Moment hierarchy for the spin-1/2 XYZ model on a six-coordinated tetragonal net, J = (1, 0.4), η = 0.5, Δ = −0.3

Spins 1/2 with Pauli matrices X, Y, Z sit on an infinite six-coordinated tetragonal net. Its 3D cell has four sites (A1 to A4), and A2(−1,0,−1) is A2 shifted by (−1,0,−1) cells. Each cell's twelve bonds form two symmetry classes:
class 1, J₁ = 1: A1–A2, A1–A2(−1,0,−1), A1–A3, A1–A3(0,1,−1), A2–A4, A2–A4(0,1,1), A3–A4, A3–A4(−1,0,1) (making separate nets)
class 2, J₂ = 0.4: A1–A1(0,0,1), A2–A2(0,0,1), A3–A3(0,0,1), A4–A4(0,0,1) (making chains)
H = Σ J (XᵢXⱼ + η YᵢYⱼ + Δ ZᵢZⱼ) counts each bond once, with η = 0.5 and Δ = −0.3. Bound the ground-state energy per site, e.

Bounds and proved ranges are rounded outwards (lower ends down, upper ends up), and a tiny safety margin can shift even round values. Gaps and percentages come from the printed numbers.

Let x₁, x₂ be the means of ⟨XX⟩ over each class, y₁, y₂ those of ⟨YY⟩ over each class and z₁, z₂ those of ⟨ZZ⟩ over each class. Then e = 2x₁ + 0.4 x₂ + y₁ + 0.2 y₂ − 0.6 z₁ − 0.12 z₂. Squares give a first bound. Products are symmetrized, so that anticommuting strings cancel, and a string outside H is bounded by ±1.
Call A1 site 0 and A2, A3, A2(−1,0,−1), A3(0,1,−1), A1(0,0,1), A1(0,0,−1) sites 1 to 6, with T₁ = X₀X₁+X₀X₂+X₀X₃+X₀X₄, T₂ = X₀X₅+X₀X₆, T₃ = Y₀Y₁+Y₀Y₂+Y₀Y₃+Y₀Y₄, T₄ = Y₀Y₅+Y₀Y₆, T₅ = Z₀Z₁+Z₀Z₂+Z₀Z₃+Z₀Z₄ and T₆ = Z₀Z₅+Z₀Z₆. For V = 5.12 + T₁ + 0.38 T₂ + 0.47 T₃ + 0.14 T₄ − 0.2 T₅ − 0.04 T₆,
  0 ≤ V² = 26.2144 + 10.24 T₁ + 3.8912 T₂ + 4.8128 T₃ + 1.4336 T₄ − 2.048 T₅ − 0.4096 T₆ + T₁² + 0.76 T₁T₂ + 0.94 T₁T₃ + 0.28 T₁T₄ − 0.4 T₁T₅ − 0.08 T₁T₆ + 0.1444 T₂² + 0.3572 T₂T₃ + 0.1064 T₂T₄ − 0.152 T₂T₅ − 0.0304 T₂T₆ + 0.2209 T₃² + 0.1316 T₃T₄ − 0.188 T₃T₅ − 0.0376 T₃T₆ + 0.0196 T₄² − 0.056 T₄T₅ − 0.0112 T₄T₆ + 0.04 T₅² + 0.016 T₅T₆ + 0.0016 T₆².
On average T₁ = 4x₁, T₂ = 2x₂, T₃ = 4y₁, T₄ = 2y₂, T₅ = 4z₁, T₆ = 2z₂, T₁² ≤ 16, T₁T₂ ≤ 8, T₁T₃ = −4z₁, T₁T₄ = 0, T₁T₅ = −4y₁, T₁T₆ = 0, T₂² ≤ 4, T₂T₃ = 0, T₂T₄ = −2z₂, T₂T₅ = 0, T₂T₆ = −2y₂, T₃² ≤ 16, T₃T₄ ≤ 8, T₃T₅ = −4x₁, T₃T₆ = 0, T₄² ≤ 4, T₄T₅ = 0, T₄T₆ = −2x₂, T₅² ≤ 16, T₅T₆ ≤ 8 and T₆² ≤ 4, so 41.712 x₁ + 7.8048 x₂ + 20.8512 y₁ + 2.928 y₂ − 11.952 z₁ − 1.032 z₂ ≥ −54.312.
Multiplying by 0.04795 gives e ≥ −2.60427 + R, with the remainder R = −0.0001 x₁ + 0.02576 x₂ + 0.00019 y₁ + 0.05961 y₂ − 0.02691 z₁ − 0.07052 z₂ (rounded away from zero). Since x₁ ≤ 1, x₂ ≥ −1, y₁ ≥ −1, y₂ ≥ −1, z₁ ≤ 1 and z₂ ≤ 1, R ≥ −0.18309. So e ≥ −2.7874.

Any state bounds e from above. These repeat a unit along the given cell vectors, perhaps with commuting or disjoint gates on top, so that interval arithmetic can evaluate them on the infinite lattice.
optimized unit | repeated by | e ≤
eight unentangled spins | (1,0,1) (0,1,1) (0,0,2) | −2.4 + 10⁻⁶
eight spins with 24 commuting gates exp(−iθSᶻSᶻ), one a bond, in local axes | (1,0,1) (0,1,1) (0,0,2) | −2.4056
one 16-site cluster | (1,0,1) (1,0,−3) (0,1,1) | −2.4032
one 8-site cluster joined by two 4-site gates | (1,0,1) (0,1,1) (0,0,2) | −2.4055

The matrix ⟨P†Q⟩ over any list of operators is positive semidefinite in every state. A ground state averaged over symmetries keeps its energy, so entries can be equated under translations and 16 point operations, and many vanish or coincide by spin symmetries and time reversal. Optimizing over the remaining entries, or moments, is a semidefinite program, whose dual certificate is verified in interval arithmetic. The list is centred on A1, with 1 included, and reach is the sum of an operator's sites' distances from the centre, in bonds. For example, with A1, A2, A1(0,0,1), A3 as sites 0 to 3, the matrix's real part includes
P \ Q | X₀ | X₁ | X₂ | iZ₀Y₂ | iZ₀Y₃
X₀ | 1 | x₁ | x₂ | y₂ | y₁
X₁ | x₁ | 1 | ⟨X₁X₂⟩ | 0 | 0
X₂ | x₂ | ⟨X₁X₂⟩ | 1 | −z₂ | 0
iZ₀Y₂ | y₂ | 0 | −z₂ | 1 | ⟨Y₂Y₃⟩
iZ₀Y₃ | y₁ | 0 | 0 | ⟨Y₂Y₃⟩ | 1

rung | operators added (how many) | moments | e ≥ | relative gap to −2.4056 | seconds
1 | X, Y, Z to reach 1 (21); H's own bond strings to reach 1 (18) | 24 | −2.4150 | 0.39% | <0.1
2 | X, Y, Z to reach 3 (225); H's own bond strings to reach 3 (108) | 999 | −2.4150 | 0.39% | 0.6
3 | other Pauli strings on bonds to reach 1 (36) | 999 | −2.4071 | 0.062% | 0.7
4 | X, Y, Z to reach 4 (501); other Pauli strings on bonds to reach 3 (216) | 2319 | −2.4067 | 0.046% | 7

Starting from rung 3's −2.4071, each group of operators is either dropped or extended by one shell, and the extensions' gains were used to choose rung 4:
operators | e ≥ if dropped | next reach (how many) | moments | e ≥ if extended
X, Y, Z | −2.4150 | 4 (501) | 1428 | −2.4068
H's own bond strings | −2.4071 | not run | – | –
other Pauli strings on bonds | −2.4150 | 3 (216) | 1890 | −2.4068

Rung 4 raises the −2.7874 worked out above to −2.4067, with a separate certificate that isn't printed. So −2.4067 ≤ e ≤ −2.4056. Diagonalizing 16 sites with periods (1,0,0) (0,1,2) (0,1,−2) gives an uncertified −1.6140, which the upper bound rules out for the infinite lattice. Minimizing and maximizing a mean under rung 3 and e ≤ −2.4056 bounds it too.
symmetry-averaged mean | rung 4, uncertified | best trial state | proved range
x₁ | −0.997 | −0.998 | ≤ −0.992
x₂ | −0.996 | −0.997 | ≤ −0.989
y₁ | −0.032 | −0.026 | not run
y₂ | −0.012 | −0.009 | not run
z₁ | −0.030 | −0.026 | not run
z₂ | −0.011 | −0.009 | −0.032 to 0.009
XX on A1–A2(−1,0,0) (2 steps) | 0.996 | not run | ≥ 0.989
XX on A1–A4 (2 steps) | 0.996 | not run | ≥ 0.990
XX on A1–A4(−1,0,0) (3 steps) | −0.996 | not run | ≤ −0.988
XX on A1–A2(−1,0,1) (3 steps) | −0.996 | not run | not run
XX on A1–A1(1,0,−1) (4 steps) | 0.996 | not run | not run

At other values of Δ, rung 3 and a state with commuting gates, its repeating unit and angles chosen afresh for each row, give these bounds, beside some of the rung's uncertified means:
Δ | e ≥ | e ≤ | relative gap | z₁ | z₂ | XX on A1–A2(−1,0,0)
−0.9 | −2.4422 | −2.4223 | 0.82% | 0.13 | 0.08 | 0.94
−0.7 | −2.4085 | −2.4056 | 0.12% | 0.04 | 0.02 | 0.99
−0.5 | −2.4001 | −2.3999 | 0.0083% | 0.00 | 0.00 | 1.00
−0.1 | −2.4271 | −2.4223 | 0.20% | −0.06 | −0.02 | 0.98
0.1 | −2.4594 | −2.4500 | 0.38% | −0.09 | −0.03 | 0.97
0.5 | −2.5640 | −2.5359 | 1.1% | −0.16 | −0.06 | 0.91